Ground-state energy of a 2:1:1 mixture of parallel dipoles with Z = 1, 4 and 8 in 2 dimensions

Classical parallel dipoles of the species P, Q and R, with moments Z = 1, 4 and 8, fill a plane in the proportions 2:1:1. The pair energy is Z_i Z_j/r³. The dipoles are normal to the plane, and there is one per unit area on average. Bound E₀, the infimum of the energy per formula unit P₂QR over all periodic arrangements, with any cell.

Bounds are rounded outwards (lower ones down, upper ones up). Gaps and other differences come from the printed bounds.

Write 1/r³ = (2/√π) ∫ √τ exp(−τr²) dτ. Each Gaussian is nonnegative and so is its transform, so it contributes at least the larger of 0 and ½[49π/τ − 82], from the mean density and ΣZ² = 82. They cross at τ = (49/82)π. Integrating gives Onsager's smearing bound, E₀ ≥ (4π/3) × 82 × (49/82)^(3/2) ≥ 158.6.

A crystal with the energy ε per particle at density 1 has ερ^(3/2) at density ρ. Coexisting crystals at equal pressure then have the mean energy ⟨ε^(2/5)⟩^(5/2), so the table gives ε^(2/5). It has the pure crystals and the best compounds tried (overall or for this composition), whose free parameters are tuned within a range.
formula | structure type | if unmixed | change | value, at most
P | triangular | – | – | 1.816362
Q | triangular | – | – | 5.506180
R | triangular | – | – | 9.586815
PR | checkerboard | 5.701589 | −0.070 | 5.631502
P₂Q | double rows (b/a = 2.58) | 3.046301 | −0.027 | 3.019092
P₂R | double rows (b/a = 2.44) | 4.406513 | −0.078 | 4.328155
P₂R | centred honeycomb | 4.406513 | −0.069 | 4.337037
P₄Q | squares in squares | 2.554326 | −0.023 | 2.531589
P₄R | squares in squares | 3.370453 | −0.067 | 3.303016
P₆R | triangles in triangles | 2.926427 | −0.033 | 2.893772
The lowest combination with the right composition is Q + P₂R, with E ≤ 183.777. Here P₂R is c2mm with a = 1.516 and b/a = 2.444, P at (0, 0.289), R at (0, 0).

More generally, replace each pair energy by a smooth h_ij(r) that is no larger. If the matrix of Fourier transforms ĥ_ij(k) is positive semidefinite, the sum of h over all pairs and self-pairs is a sum of squares over k, so keeping k = 0 alone gives E₀ ≥ [Σ n_i n_j ĥ_ij(0)/4 − Σ n_i h_ii(0)]/2, where n = 2, 1, 1. A semidefinite program takes h_ij as a Gaussian-smoothed pair energy plus a polynomial in r² times a Gaussian, and interval arithmetic verifies it. Its dual is the relaxed optimum, a set of neighbour shells (uncertified, and counted only above 0.02 neighbours) that no crystal need have. The table has the nearest shell of the pairs with R. Gaps are relative to the size of the upper bound.
method | R around P | R around Q | R around R | lower bound | gap | seconds (per Gaussian width)
Gaussians | – | – | – | 158.6 | 14% | –
degree 3 | 2.84 at 1.12 | 3.37 at 1.43 | – | 182.35 | 0.78% | 1.7
degree 7 | 2.82 at 1.09 | 1.78 at 1.35 | 1.54 at 1.60 | 183.369 | 0.22% | 2.4
degree 15 | 2.41 at 1.09 | 3.1 at 1.35 | 0.29 at 1.56 | 183.458 | 0.17% | 5.5
degree 25 | 2.41 at 1.09 | 3.1 at 1.35 | 0.29 at 1.56 | 183.459 | 0.17% | 10
So 183.459 ≤ E₀ ≤ 183.777. For comparison, Q has 6 Q around Q at 1.17; P₂R has 2 P around P at 0.81, 1 R around P at 1.07 and 2 R around R at 1.52.

Do the species mix? For one species with Z = 1 at density 1, the same method proves an energy ε of at least 4.4463725 per particle. By scaling, a fully separated state, whatever its crystals, has E ≥ 4[Σ n (Z²ε)^(2/5)/4]^(5/2) ≥ 189.673, and the pure crystals above give E ≤ 189.674. The combination above is lower, so mixing saves between 5.896 and 6.215 per formula unit.